Relaxation rate of a facilitated spin chain with a softened constraint

In equilibrium the sites of an infinite chain independently hold 0 or 1, with probabilities 9/25 and 16/25. Site i is redrawn at rate 1 if at least one of the sets {i + 1} and {i + 2} holds only 1's, and at rate 1/100 otherwise. Bound the generator's gap Δ.

All bounds are rounded outwards (lower ones down, upper ones up). The percentage width comes from the printed bounds, as does the percentage after “at least”, which is rounded down.

Minus the generator is H = Σhᵢ, where hᵢ = g(1 − average over site i), and the rate g depends on the context, which is written with a dot for that site. Comparison with independent sites gives Δ ≥ 1/100.

On 2 free sites (in parentheses) between fixed ones, the nonzero blocks of H are
(00,01,10,11)00: [[32,−16,−16,0], [−9,1609,0,−1600], [−9,0,25,−16], [0,−900,−9,909]]/2500, eigenvalues 0, 1/100, 0.0164, 1.00
(00,01,10,11)01: [[1616,−1600,−16,0], [−900,2500,0,−1600], [−9,0,1609,−1600], [0,−900,−900,1800]]/2500, characteristic polynomial x(x − 1)(2500x² − 5025x + 1634), eigenvalues 0, 0.408, 1, 1.60
(00,01,10,11)10 (and 1 more with this spectrum): [[32,−16,−16,0], [−9,25,0,−16], [−9,0,25,−16], [0,−9,−9,18]]/25, eigenvalues 0, 1 (×2), 2

On 3 free sites, the slowest blocks of H are
(000,001,010,011,100,101,110,111)00: [[48,−16,−16,0,−16,0,0,0], [−9,3209,0,−1600,0,−1600,0,0], [−9,0,1625,−16,0,0,−1600,0], [0,−900,−9,2509,0,0,0,−1600], [−9,0,0,0,41,−16,−16,0], [0,−900,0,0,−9,2509,0,−1600], [0,0,−900,0,−9,0,925,−16], [0,0,0,−900,0,−900,−9,1809]]/2500, eigenvalues 0, 1/100, 0.0164, 0.0228, 1.00, …
(000,001,010,011,100,101,110,111)01: [[1632,−1600,−16,0,−16,0,0,0], [−900,4100,0,−1600,0,−1600,0,0], [−9,0,3209,−1600,0,0,−1600,0], [0,−900,−900,3400,0,0,0,−1600], [−9,0,0,0,1625,−1600,−16,0], [0,−900,0,0,−900,3400,0,−1600], [0,0,−900,0,−9,0,2509,−1600], [0,0,0,−900,0,−900,−900,2700]]/2500, eigenvalues 0, 0.408, 0.479, 1, 1.12, …

A short certificate, checked exactly, is M = 0.168{h₁,h₂} + 0.832{h₂,h₃} + {h₁,h₃} + ΣᵢΣ_P aᵢ(P) g(P) Pᵢ ≥ 0, where h = Σg(P) P, with one projector P for each context:
context | g | a₁, a₂, a₃ | g − Σa
·00 | 1/100 | −0.013, −0.01, 0.003 | 0.03
·01 | 1 | 1.18, −0.639, 0.429 | 0.03
·10 | 1 | 0.15, 0.677, 0.143 | 0.03
·11 | 1 | −0.2, 1, 0.17 | 0.03
The anticommutators have total weight 1 at each distance up to 2, as in H², and farther terms commute and have products ≥ 0. So the translates of M add up to at most H² − 0.03H, and Δ ≥ 0.03.

Upper bounds. A test function Σₓe^(ikx)uₓ gives Δ ≤ f/S, its Dirichlet form over its variance, per site. Below, [w] is 1 where the string w occurs and 0 elsewhere. For u = [000000] at k = 0, f sums probability × rate × |change|² over one direction of each move that contributes: 00000(1→0)00000 0.00002340 × 9/2500 × 36; 00000(1→0)00001 0.00004160 × 9/2500 × 25; 00000(1→0)0001 0.0001156 × 9/2500 × 16; 00000(1→0)001 0.0003210 × 9/2500 × 9; 00000(1→0)01 0.0008916 × 9/25 × 4; 00000(1→0)1 0.002477 × 9/25 × 1; 10000(1→0)00000 0.00004160 × 9/2500 × 25; 10000(1→0)00001 0.00007395 × 9/2500 × 16; 10000(1→0)0001 0.0002054 × 9/2500 × 9; 10000(1→0)001 0.0005706 × 9/2500 × 4; 10000(1→0)01 0.001585 × 9/25 × 1; 1000(1→0)00000 0.0001156 × 9/2500 × 16; 1000(1→0)00001 0.0002054 × 9/2500 × 9; 1000(1→0)0001 0.0005706 × 9/2500 × 4; 1000(1→0)001 0.001585 × 9/2500 × 1; 100(1→0)00000 0.0003210 × 9/2500 × 9; 100(1→0)00001 0.0005706 × 9/2500 × 4; 100(1→0)0001 0.001585 × 9/2500 × 1; 10(1→0)00000 0.0008916 × 9/2500 × 4; 10(1→0)00001 0.001585 × 9/2500 × 1; 1(1→0)00000 0.002477 × 9/2500 × 1. S is the Fourier sum of the covariances at all distances, and both come from unrounded values. The best few distinct bounds from each length of string, with k the best multiple of π/2 or π/3 for each u:
u | mean | covariance at distance 0, 1, … | k | S | f | Δ ≤
[0] | 9/25 | 144/625 | 0 | 144/625 | 0.2008 | 0.872
[00] | 81/625 | 0.113, 0.0299 | 0 | 0.1725 | 0.1641 | 0.952
[10] | 144/625 | 0.177, −0.0531 | π | 0.2835 | 0.2502 | 0.883
[000] | 729/15625 | 0.0445, 0.0146, 0.00387 | 0 | 0.0815 | 0.0597 | 0.733
[100] | 0.0829 | 0.0761, −0.00688, −0.00688 | π/2 | 0.0898 | 0.0809 | 0.901
[0000] | 0.0168 | 0.0165, 0.00576, 0.00189, 0.000502 | 0 | 0.0328 | 0.0217 | 0.662
[00000] | 0.00605 | 0.00601, 0.00214, 0.000747, 0.000246, … | 0 | 0.01241 | 0.007895 | 0.637
[000000] | 0.00218 | 0.00217, 0.000779, 0.000277, 0.0000968, … | 0 | 0.00456 | 0.00287 | 0.630
Optimizing u on 2, 3, 7, 9 sites (2, 4, 64, 256 parameters, 0.7 s) gives Δ ≤ 0.836, 0.656, 0.482, 0.454.

Lower bounds. Let εₘ be the least nonzero level of m consecutive terms with the worst fixed boundary. Terms more than 2 apart commute, so their products are ≥ 0, and ‖h‖ ≤ 1. Squaring the block and adding its translates, as Knabe did, then gives Δ ≥ (mεₘ − 2²)/(m − 2), which no length below makes positive. More flexibly, a semidefinite program makes Σᵢⱼhᵢhⱼ/(m − |i − j|) − γΣhᵢ/m + Y⊗1 − 1⊗Y ≥ 0 on the block, where Y acts on the excited states of m − 1 terms, within each class of strings that they connect. Over all translates Y cancels and only distant products are missing, so H² ≥ γH and Δ ≥ γ.
m | largest matrix | εₘ ≥ | that boundary | unknowns in Y | γ | seconds
3 | 8 | 1/100 | …00 | 24 | 0.0315 | 0.02
4 | 16 | 1/100 | …00 | 112 | 0.0445 | 0.04
5 | 32 | 1/100 | …00 | 480 | 0.0573 | 0.1
6 | 64 | 1/100 | …00 | 1984 | 0.0700 | 3
7 | 128 | 0.0099999 | …00 | 8064 | 0.0827 | 110
8 | 256 | 0.0099999 | …00 | – | not run | 0.2

What mattered at m = 6. Each version of that inequality is limited by a worst block state (uncertified), whose products at distance 0, 1, … add up to about the best γ, in units of its energy. With Y = 0 it has ≈0, ≈0, ≈0, ≈0, ≈0, 100% of its energy on successive terms, whereas Y forces equal shares.
version | % of its energy in the leading contexts | products by distance | γ
Y = 0 | ·00: 100 | 0.0100, ≈0, ≈0, ≈0, ≈0, ≈0 | 0.00999
no products beyond distance 2 | ·00: 100, the rest: <1 | 0.0143, 0.0101, 0.0074 | 0.0318
full | ·00: 100, the rest: <1 | 0.0141, 0.0102, 0.0076, 0.0128, 0.0127, 0.0127 | 0.0700

So 0.0827 ≤ Δ ≤ 0.454, a width of 82% of the upper bound. The level ε₈ ≤ 0.0100001, with ≈0, ≈0, ≈0, ≈0, ≈0, ≈0, ≈0, 100% of its energy on successive terms, lies at least 87% below Δ: the ends put it inside the bulk gap.